Freezing one spin at a time: a lower bound for a sawtooth ring of 6 triangles in the Hubbard model

The 12 sites have one orbital each, and the 18 bonds are 1–2–3–4–5–6, 1–6, 1–7, 1–8, 2–7, 2–9, 3–9, 3–10, 4–10, 4–11, 5–11, 5–12, 6–8 and 6–12. The Hamiltonian is H = −t Σ hᵢⱼ + U Σ nᵢ↑nᵢ↓, where hᵢⱼ = Σσ (c†ᵢσ cⱼσ + h.c.) hops along a bond. Here t = −1 and U = 1, so energies are in units of |t|.

We bound E₀, the lowest energy of this finite lattice model with 10 electrons, from below using only 12×12 matrices.

Bounds are rounded outwards (lower ones down, upper ones up), unless marked “about”. Gaps and percentages come from the printed numbers.

The one-electron levels are −2, −1.618 (twice), −1.303 (twice), −1.236, 0, 0.618 (twice), 2.303 (twice) and 3.236, so 10 free electrons close a shell below a gap of 0.067. Minimizing the one-body part and the interaction separately gives about −15.68. From above, the best determinant found, which breaks spin symmetry with |n↑ − n↓| up to 0.33, gives −13.536 and a Lanczos vector of spin 0 over 627,264 determinants gives E₀ ≤ −13.695, a correlation energy of 0.159.

Every multiplet has a state with five electrons of each spin. Write H = H↑ + H↓, where H↑ has the up spins' one-body terms and half of the interaction. The down electrons don't move in H↑ (a Falicov–Kimball model), so its minimum is found by freezing them on five sites, raising those by 0.5, and filling the lowest five levels. H↓ has the same minimum. There are 792 patterns, in 76 symmetry classes, and all were bounded in interval arithmetic in <0.01 s. These are the lowest eight and the highest two. A bond is cut if just one of its ends holds a frozen electron.

frozen on | equivalent patterns | bonds cut | moving electrons there | energy ≥
{7, 8, 9, 10, 11} | 6 | 10 | 1.16 | −7.1850
{1, 7, 8, 9, 11} | 12 | 8 | 1.08 | −7.1790
{2, 7, 8, 9, 10} | 6 | 8 | 1.13 | −7.1762
{1, 7, 8, 9, 10} | 12 | 8 | 1.14 | −7.1671
{1, 7, 8, 10, 11} | 6 | 8 | 1.07 | −7.1638
{1, 2, 7, 8, 9} | 6 | 4 | 1.33 | −7.1091
{4, 7, 8, 9, 10} | 12 | 10 | 1.30 | −7.1065
{3, 7, 8, 9, 11} | 12 | 10 | 1.27 | −7.1063
{3, 4, 5, 6, 7} | 6 | 12 | 2.13 | −6.7043
{1, 2, 3, 4, 5} | 6 | 12 | 2.31 | −6.6065

With {7, 8, 9, 10, 11} frozen, the filled levels are −2, −1.553, −1.500, −1.132 and −1, and the next is −0.914. Before rounding, the filled levels add up to the table's first energy, so E₀ ≥ 2×(−7.1850) = −14.3700. That closes 66% of the distance from −15.68 to the upper bound and leaves 425% of the correlation energy.

Nothing yet makes the frozen and the moving electrons share one density, as the two spins do at Sᶻ = 0 in any multiplet. Adding Σ wᵢ(nᵢ↑ − nᵢ↓) to H↑ and subtracting it from H↓ leaves H unchanged, and keeps the halves mirror images. A moving electron now pays wᵢ and a frozen one −wᵢ. The table gives mean densities per spin and site for the pattern above, each rounded on its own, and tuned values of w, with w₁ = 0.

equivalent sites | frozen | moving | trial state | w
1, 2, 3, 4, 5, 6 | 0 | 0.56 | 0.50 | 0
7, 8, 9, 10, 11, 12 | 5/6 | 0.27 | 0.33 | −0.09

lowest patterns now | bonds cut | filled levels' sum ≥ | Σw over the pattern | energy ≥
{1, 2, 4, 7, 8} | 8 | −7.1922 | −0.18 | −7.0122
{1, 2, 5, 7, 8} | 8 | −7.1908 | −0.18 | −7.0108
{1, 2, 6, 7, 8} | 4 | −7.1903 | −0.18 | −7.0103
{1, 2, 3, 7, 8} | 6 | −7.1880 | −0.18 | −7.0080
{1, 3, 5, 7, 8} | 12 | −7.1872 | −0.18 | −7.0072
{1, 2, 7, 8, 9} | 4 | −7.2771 | −0.27 | −7.0071

So E₀ ≥ 2×(−7.0122) = −14.0244, and the gap shrinks by 51%, to 207% of the correlation energy. For other U and electron numbers N the same steps give:

U | N | a lowest pattern at w = 0 | bonds cut | E₀ ≥ | with tuned w | E₀ ≤ (determinant)
−4 | 10 | {1, 2, 3, 4, 5} | 12 | −29.015 | −28.351 | −26.475
0.5 | 10 | {7, 8, 9, 10, 11} | 10 | −14.984 | −14.783 | −14.581
2 | 10 | {1, 7, 8, 9, 11} | 8 | −13.427 | −12.798 | −11.553
4 | 10 | {1, 7, 8, 9, 11} | 8 | −12.171 | −11.239 | −8.756
8 | 10 | {1, 7, 8, 9, 11} | 8 | −10.875 | −10.040 | −6.458
16 | 10 | {1, 7, 8, 9, 11} | 8 | −9.894 | −9.334 | −5.792
1 | 4 | {8, 10} | 4 | −7.237 | −7.021 | −6.833
1 | 6 | {8, 9, 11} | 6 | −10.309 | −9.751 | −9.456
1 | 8 | {7, 8, 9, 10} | 8 | −12.640 | −12.078 | −11.679
1 | 12 | {7, 8, 9, 10, 11, 12} | 12 | −15.773 | −15.303 | −15.101
1 | 14 | {3, 4, 5, 6, 7, 8, 9} | 12 | −14.339 | −14.327 | −14.071
1 | 16 | {1, 2, 3, 4, 5, 6, 8, 10} | 8 | −12.107 | −11.956 | −11.670